Three strictly correlated dipoles in a row of two model atoms

On a continuous line, the density ρ is a sum of normalized peaks, with weights 2 for exp(−3|x|) and 1 for exp(−2|x − 5|). Pairs at distance d repel with w = 1/d³. V is the least mean repulsion of any plan, a joint distribution of the three positions with density ρ.

Bounds on the repulsion are rounded outwards (lower ones down, upper ones up), but the terms of a sum to the nearest. Gaps come from the printed numbers.

Let N(x) be the mean number to the left of x. For falling, convex w, Seidl's plan is optimal (Colombo, De Pascale and Di Marino): draw t uniformly from (0, 1), and put the dipoles where N(x) = t, t + 1 and t + 2. It keeps the count in every interval as steady as whole numbers allow. Here the dipoles' territories meet at x = 0.00 and 2.14.

To bound its energy, cut t into K equal slices. Since w is convex, a pair's mean repulsion in a slice is at least w at its mean distance (Jensen), and at most the chord of w there, drawn across all distances that the positions' ranges allow (w at the least, if they are unbounded). For K = 5, with the chords from unrounded positions:
t | ranges of the positions | mean positions | repulsion ≥ | ≤
0 to 0.2 | −∞ to −0.54, 0.00 to 0.07, 2.14 to 4.54 | −0.8698, 0.0358, 4.0487 | 1.3465 + 0.0084 + 0.0155 ≥ 1.37 | 6.57
0.2 to 0.4 | −0.54 to −0.31, 0.07 to 0.17, 4.54 to 4.89 | −0.4077, 0.1200, 4.7350 | 6.805 + 0.007 + 0.010 ≥ 6.82 | 11.30
0.4 to 0.6 | −0.31 to −0.17, 0.17 to 0.31, 4.89 to 5.11 | −0.2333, 0.2333, 5.0000 | 9.844 + 0.007 + 0.009 ≥ 9.86 | 15.58
0.6 to 0.8 | −0.17 to −0.07, 0.31 to 0.54, 5.11 to 5.46 | −0.1200, 0.4077, 5.2650 | 6.805 + 0.006 + 0.009 ≥ 6.82 | 11.30
0.8 to 1 | −0.07 to 0.00, 0.54 to 2.14, 5.46 to ∞ | −0.04, 0.86, 5.96 | 1.372 + 0.005 + 0.008 ≥ 1.38 | 5.14

Averaging over the slices, with the last upper bound standing for V in gap/V:
K | V ≥ | V ≤ | gap/V | time
1 | 3.41 | no bound | – | 0.01 s
2 | 3.41 | 72.97 | 1239% | 0.01 s
5 | 5.250 | 9.978 | 84% | 0.02 s
20 | 5.587 | 5.848 | 4.6% | 0.06 s
100 | 5.6114 | 5.6225 | 0.20% | 0.4 s
500 | 5.61254 | 5.61304 | 0.0089% | 1 s

The dual certificate is the Kantorovich potential u, whose slope at x is the leftward force from the other dipoles when one is at x. With u(−∞) = 0, uncertified and from unrounded positions:
x | ρ | N(x) | the others | u′ | u
−1.5 | 0.033 | 0.011 | 0.0, 3.1 | 0.59 | 0.31
−1 | 0.15 | 0.050 | 0.0, 3.8 | 2.81 | 0.99
−0.5 | 0.67 | 0.223 | 0.1, 4.6 | 25.77 | 5.93
0 | 3.0 | 1.000 | −3.6, 2.1 | 0.12 | 27.17
0.5 | 0.67 | 1.777 | −0.1, 5.4 | −25.76 | 5.94
1 | 0.15 | 1.950 | 0.0, 6.2 | −2.80 | 1.00
1.5 | 0.034 | 1.989 | 0.0, 6.9 | −0.58 | 0.33
2 | 0.0099 | 1.999 | 0.0, 8.0 | −0.19 | 0.16
2.5 | 0.0084 | 2.003 | −2.0, 0.0 | −0.08 | 0.10
3 | 0.019 | 2.009 | −1.6, 0.0 | −0.04 | 0.06
3.5 | 0.050 | 2.025 | −1.2, 0.0 | −0.03 | 0.05
4 | 0.14 | 2.068 | −0.9, 0.0 | −0.02 | 0.04
4.5 | 0.37 | 2.184 | −0.6, 0.1 | −0.01 | 0.03
5 | 1.0 | 2.500 | −0.2, 0.2 | −0.01 | 0.02
5.5 | 0.37 | 2.816 | −0.1, 0.6 | −0.01 | 0.02
6 | 0.14 | 2.932 | 0.0, 0.9 | −0.01 | 0.02
6.5 | 0.050 | 2.975 | 0.0, 1.2 | −0.01 | 0.01

Moving the peaks, with their shapes fixed (K = 200):
centres | V ≥ | V ≤
0, 2.5 | 5.9192 | 5.9221
0, 3.75 | 5.6523 | 5.6552
0, 7.5 | 5.5983 | 5.6014
0, 10 | 5.5955 | 5.5986